Moment hierarchy for the spin-1/2 Heisenberg model on a 1/2-depleted face-centred cubic lattice, J = (1, 1, 1)

Spins 1/2 sit on an infinite face-centred cubic lattice with 1/2 of its sites removed. Its 3D cell has three sites (A1, A2, B), and B(−1,0,0) is B shifted by (−1,0,0) cells. Each cell's seven bonds form three symmetry classes:
class 1, J₁ = 1: A1–B, A1–B(−1,0,0), A2–B, A2–B(−1,0,0) (making one-dimensional strands)
class 2, J₂ = 1: A1–A2 (making dimers)
class 3, J₃ = 1: A1–A2(0,−1,0), A1–A2(0,−1,−1) (making chains)
H = Σ J Sᵢ·Sⱼ counts each bond once, with ħ = 1. Bound the ground-state energy per site, e.

Bounds and proved ranges are rounded outwards (lower ends down, upper ends up), and a tiny safety margin can shift even round values. Gaps and percentages come from the printed numbers.

Let c₁, c₂, c₃ be the means of ⟨S·S⟩ over each class. Then e = (4/3)c₁ + (1/3)c₂ + (2/3)c₃. Squares give a first bound. Their four-spin terms cancel by S×S = iS, and an unbonded pair is given its extreme S·S.
Let S be A1's spin, and L₁ the sum over B, B(−1,0,0), L₂ the spin of A2 and L₃ the sum over A2(0,−1,0), A2(0,−1,−1). For U = −2.6 S − 0.4 L₁ − 0.3 L₂ − 0.4 L₃ + iS×(L₁ + 0.7 L₂ + 0.8 L₃) and V = 1.3 + S·(L₁ + 0.7 L₂ + 0.8 L₃),
  0 ≤ U†·U + V² = 6.76 + 8.08 S·L₁ + 6.11 S·L₂ + 7.04 S·L₃ + 0.91 L₁² + 1.29 L₁·L₂ + 1.52 L₁·L₃ + 0.4575 L₂² + 1.08 L₂·L₃ + 0.64 L₃².
On average S·L₁ = 2c₁, S·L₂ = c₂, S·L₃ = 2c₃, L₁² ≤ 2, L₁·L₂ = 2c₁, L₁·L₃ ≤ 1, L₂² = 0.75, L₂·L₃ ≤ 0.5 and L₃² ≤ 2, so 18.74 c₁ + 6.11 c₂ + 14.08 c₃ ≥ −12.263125.
Let S be B's spin, and L₁ the sum over A1, A1(1,0,0), A2, A2(1,0,0). For U = −2.8 S − 0.5 L₁ + iS×L₁ and V = 1.4 + S·L₁,
  0 ≤ U†·U + V² = 7.84 + 9.2 S·L₁ + L₁².
On average S·L₁ = 4c₁ and L₁² ≤ 5 + 4c₂, so 36.8 c₁ + 4c₂ ≥ −12.84.
Multiplying by 0.04735 and 0.01212 and adding gives e ≥ −0.73628 + R, with the remainder R = −0.00003 c₁ − 0.00446 c₂ − 0.00003 c₃ (rounded away from zero). Since c₁ ≤ 1/4, c₂ ≤ 1/4 and c₃ ≤ 1/4, R ≥ −0.00113. So e ≥ −0.7375.

Any state bounds e from above. These repeat a unit along the given cell vectors, perhaps with commuting or disjoint gates on top, so that interval arithmetic can evaluate them on the infinite lattice.
optimized unit | repeated by | e ≤
six unentangled spins | (1,0,0) (0,2,1) (0,0,1) | −0.4166
six spins with 14 commuting gates exp(−iθSᶻSᶻ), one a bond, in local axes | (1,0,0) (0,2,1) (0,0,1) | −0.5707
one 12-site cluster | (1,0,1) (1,0,−1) (0,2,1) | −0.5166
two 12-site clusters joined by six 4-site gates | (2,0,−1) (0,2,1) (0,0,2) | −0.5683

The matrix ⟨P†Q⟩ over any list of operators is positive semidefinite in every state. A ground state averaged over symmetries keeps its energy, so entries can be equated under translations and 4 point operations, and many vanish or coincide by spin symmetries and time reversal. Optimizing over the remaining entries, or moments, is a semidefinite program, whose dual certificate is verified in interval arithmetic. Lists are centred on A1 and B, with 1 included, and reach is the sum of an operator's sites' distances from the centre, in bonds. For example, with A1, B, A2 as sites 0 to 2, the matrix's real part, summed over components, includes
P \ Q | S₀ | S₁ | S₂ | iS₀×S₁ | iS₀×S₂
S₀ | 3/4 | c₁ | c₂ | −c₁ | −c₂
S₁ | c₁ | 3/4 | c₁ | c₁ | 0
S₂ | c₂ | c₁ | 3/4 | 0 | c₂
iS₀×S₁ | −c₁ | c₁ | 0 | 3/8 − (1/2)c₁ | (1/2)c₁
iS₀×S₂ | −c₂ | 0 | c₂ | (1/2)c₁ | 3/8 − (1/2)c₂

rung | operators added (how many at each centre) | moments | e ≥ | relative gap to −0.5707 | uncertified c₁, c₂, c₃ | seconds
1 | Sᵢ to reach 1 (6+5) | 10 | −1.2501 | 119% | −0.75, 0.75, −0.75 | <0.1
2 | Sᵢ to reach 3 (51+47) | 159 | −1.2501 | 119% | −0.75, 0.75, −0.75 | <0.1
3 | Sᵢ·Sⱼ on bonds to reach 4 (27+18) | 269 | −0.8660 | 52% | −0.38, 0.01, −0.55 | 0.1
4 | Sᵢ×Sⱼ on bonds to reach 4 (27+18) | 488 | −0.6509 | 14% | −0.32, 0.06, −0.37 | 0.2
5 | rank-2 SᵢSⱼ on bonds to reach 4 (27+18) | 488 | −0.6509 | 14% | −0.32, 0.06, −0.37 | 0.2
6 | products of spins two steps apart to reach 2 (66+42) | 1079 | −0.6400 | 12% | −0.32, 0.07, −0.36 | 1
7 | three-spin products to reach 2 (40+24) | 1370 | −0.6359 | 11% | −0.32, 0.09, −0.36 | 2
8 | Sᵢ×Sⱼ on bonds to reach 5 (67+54); three-spin products to reach 4 (132+112) | 4163 | −0.6257 | 9.6% | −0.32, 0.11, −0.36 | 33
Rank 2 is the symmetric traceless part of the tensor product, and pairs two steps apart get all three products. Three-spin products live on connected triples, as Sᵢ(Sⱼ·Sₖ) and Sᵢ·(Sⱼ×Sₖ). The levels of a two-arm star require 2c₃ ≥ −1, but rungs 1, 2 and 3 have −1.50, −1.50 and −1.10. Rung 4 has −0.74.

Starting from rung 7's −0.6359, each group of operators is either dropped or extended by one shell, and the extensions' gains were used to choose rung 8:
operators | e ≥ if dropped | next reach (how many) | moments | e ≥ if extended
Sᵢ | −0.6579 | 4 (103+91) | 2424 | −0.6340
Sᵢ·Sⱼ on bonds | −0.6363 | 5 (67+54) | 1929 | −0.6354
Sᵢ×Sⱼ on bonds | −0.6516 | 5 (67+54) | 2486 | −0.6300
rank-2 SᵢSⱼ on bonds | −0.6359 | 5 (67+54) | 3045 | −0.6359
products of spins two steps apart | −0.6443 | 3 (90+66) | 1710 | −0.6346
three-spin products | −0.6400 | 3 (100+72) | 1896 | −0.6302
Dropping Sᵢ costs most, 0.022 or 34% of that rung's gap. Of the extensions that were run, that of Sᵢ×Sⱼ on bonds gains most, 0.0059 or 9.0% of that rung's gap. Adding Sᵢ·Sⱼ on bonds gained 0.3841 at first, but only 0.0004 of that is lost by dropping them now.

Rung 8 raises the −0.7375 worked out above to −0.6257, with a separate certificate that isn't printed. So −0.6257 ≤ e ≤ −0.5707, which is 0.1541 to 0.2091 below the unentangled state's −0.4166. Diagonalizing 18 sites with periods (2,0,−1) (1,0,1) (0,2,1) gives an uncertified −0.6303, which the lower bound rules out for the infinite lattice. Minimizing and maximizing a mean under rung 7 and e ≤ −0.5707 bounds it too.
symmetry-averaged mean | rung 8, uncertified | best trial state | proved range
c₁ | −0.316 | −0.307 | −0.369 to −0.177
c₂ | 0.111 | 0.195 | ≥ −0.272
c₃ | −0.361 | −0.340 | −0.444 to −0.231
S·S on A1–B(−1,−1,0) (2 steps) | 0.170 | not run | −0.065 to 0.244
S·S on A1–A1(1,0,0) (2 steps) | 0.153 | not run | ≥ −0.168
S·S on A1–B(0,0,−1) (3 steps) | −0.165 | not run | ≥ −0.362
S·S on A1–A2(−1,−1,0) (3 steps) | −0.147 | not run | not run
S·S on A1–A1(1,0,−1) (4 steps) | 0.143 | not run | not run

At other values of J₂, rung 7 and a state with commuting gates, its repeating unit and angles chosen afresh for each row, give these bounds, beside the rung's uncertified means:
J₂ | e ≥ | e ≤ | relative gap | c₁ | c₂ | c₃ | S·S on A1–B(−1,−1,0)
0.25 | −0.6747 | −0.6216 | 8.5% | −0.34 | 0.19 | −0.35 | 0.19
0.5 | −0.6592 | −0.6042 | 9.1% | −0.34 | 0.18 | −0.35 | 0.18
0.75 | −0.6459 | −0.5872 | 10% | −0.33 | 0.14 | −0.36 | 0.17
1.25 | −0.6313 | −0.5547 | 14% | −0.30 | 0.01 | −0.36 | 0.15
1.5 | −0.6339 | −0.5416 | 17% | −0.27 | −0.08 | −0.35 | 0.13
2 | −0.6613 | −0.5671 | 17% | −0.21 | −0.25 | −0.33 | 0.10